Glauber dynamics of the Ising antiferromagnet in a field on the martini lattice

Every site of the martini lattice, a honeycomb with every second site replaced by a triangle (each triangle site has 2 triangle bonds and 1 linking bond; each lone site has 3 linking bonds) has a spin + or −. A configuration's weight has a factor 2/5 per bond with equal spins and 5 per +. At rate 1 each site is redrawn given the rest. Bound the generator's least nonzero decay rate Δ, for all large periodic systems whose sides are multiples of 6 cells.

All bounds and ranges are rounded outwards (lower limits down, upper ones up). The percentage width comes from the printed bounds.

Dobrushin's bound. A one-site difference between two coupled copies heals at rate 1. It spreads to a neighbour no faster than its influence, the total variation by which it changes that neighbour's law. So Δ ≥ 1 − Σ influence. Throughout, outside neighbours are treated as independent, even if shared or adjacent, which only adds cases. A site's law, as one neighbour (the partner) changes, with one row for each value of its odds:
other neighbours | odds +:− without the partner | P(+) if the partner is +, − | influence
triangle site, triangle bond:
triangle +, linking + | 4:5 | 8/33, 2/3 | 14/33
triangle +, linking − | 5:1 | 2/3, 25/27 | 7/27
triangle −, linking − | 125:4 | 25/27, 625/633 | 350/5697
triangle site, linking bond:
triangle ++ | 4:5 | 8/33, 2/3 | 14/33
triangle +− | 5:1 | 2/3, 25/27 | 7/27
triangle −− | 125:4 | 25/27, 625/633 | 350/5697
lone site, linking bond:
linking ++ | 4:5 | 8/33, 2/3 | 14/33
linking +− | 5:1 | 2/3, 25/27 | 7/27
linking −− | 125:4 | 25/27, 625/633 | 350/5697
Here 1 − max(2·14/33 + 1·14/33, 3·14/33) is −3/11, so it fails.

Pairs. Minus the generator is a sum H of projectors hₓ = 1 − (conditional average over site x), which commute unless adjacent, so H² ≥ H + Σ{h,h′} over bonds. Also {h,h′} ≥ −c(th + h′/t) for any t > 0, with c the two sites' maximal correlation given the rest. The largest distinct values:
bond | their odds without each other | joint weights | c²
triangle | 4:5, 4:5 | [[16,50], [50,25]] | 2100²/(66·75·66·75) = 196/1089
linking | 4:5, 4:5 | [[16,50], [50,25]] | 2100²/(66·75·66·75) = 196/1089
So the largest c on each bond equals the largest influence, and this gains nothing on Dobrushin.

The coefficient of h may depend on the other sites, which h leaves alone. An exact check shows {h,h′} + ah + a′h′ ≥ 0 with these a, listed by the site's odds without its partner, for partner +, −:
triangle site, triangle bond: 4:5 → 0.324, 0.498; 5:1 → 0.238, 0.457; 125:4 → 0.058, 0.324
lone site, linking bond: 4:5 → 0.324, 0.498; 5:1 → 0.238, 0.457; 125:4 → 0.058, 0.324
triangle site, linking bond: 4:5 → 0.324, 0.498; 5:1 → 0.238, 0.457; 125:4 → 0.058, 0.324
Over its bonds, a site's a add up, for example, to 2·0.324 + 0.324 = 0.972 amid triangle ++, linking + (triangle); 0.498 + 0.238 + 0.238 = 0.974 amid triangle +−, linking + (triangle); 2·0.238 + 0.498 = 0.974 amid triangle ++, linking − (triangle); 0.457 + 0.058 + 0.457 = 0.972 amid triangle +−, linking − (triangle); 2·0.457 + 0.058 = 0.972 amid triangle −−, linking + (triangle); 3·0.324 = 0.972 amid linking +++ (lone); 0.498 + 2·0.238 = 0.974 amid linking ++− (lone). The largest possible sum is 0.974, so Δ ≥ 0.026.

Clusters. A semidefinite program shares the products in H² among the bonds and the connected sets of k sites, so that each set's Σb{h,h′} + Σah is ≥ 0 for every boundary. Then Δ ≥ 1 − Σa, summed over the sets that contain a site.
k | shapes | boundary cases | Δ ≥ (each a constant) | Δ ≥ (each a depends on the neighbours) | unknowns in the latter | seconds
2 | 2 | 15 | fails (≈ −0.27) | 0.0282 | 18 | 0.02
3 | 3 | 49 | 0.114 | 0.232 | 62 | 0.1
4 | 4 | 91 | 0.227 | 0.252 | 106 | 0.7
5 | 5 | 195 | 0.239 | 0.259 | 184 | 9
Without the positive products of non-neighbours, k = 5 gives 0.224.

Upper bound. Δ ≤ ⟨H²⟩/⟨H⟩ for any test function. Take Σεₓuₓ, with u = 1, −1 on +, − and ε having phases in multiples of π/3 whose differences have mean cosine −1/2 on triangle bonds and −1 on linking bonds (averaging over the pattern's symmetric images gives every such bond that mean), of size 3:4 on triangle and lone sites. With dₓ = hₓuₓ, the ratio is 1 + 2Σ_bonds Re(ε*ε′)⟨dd′⟩/Σ_sites |ε|²⟨d²⟩. Each average lies between its extremes over all boundary conditions of a surrounding patch:
patch | ⟨d²⟩ triangle | ⟨d²⟩ lone | ⟨dd′⟩ triangle | ⟨dd′⟩ linking | Δ ≤
6 sites (0.02 s) | 0.489 to 0.771 | 0.369 to 0.775 | 0.123 to 0.31 | 0.117 to 0.283 | 0.647
10 sites (0.02 s) | 0.512 to 0.734 | 0.471 to 0.678 | 0.13 to 0.258 | 0.132 to 0.233 | 0.576
14 sites (0.05 s) | 0.591 to 0.708 | 0.539 to 0.675 | 0.145 to 0.246 | 0.147 to 0.207 | 0.516
20 sites (0.8 s) | 0.607 to 0.699 | 0.577 to 0.666 | 0.173 to 0.234 | 0.166 to 0.205 | 0.438
Per cell, the last is 1 + (−27·0.173 − 72·0.166)/(27·0.699 + 16·0.666). So 0.259 ≤ Δ ≤ 0.438, a width of 41% of the upper bound.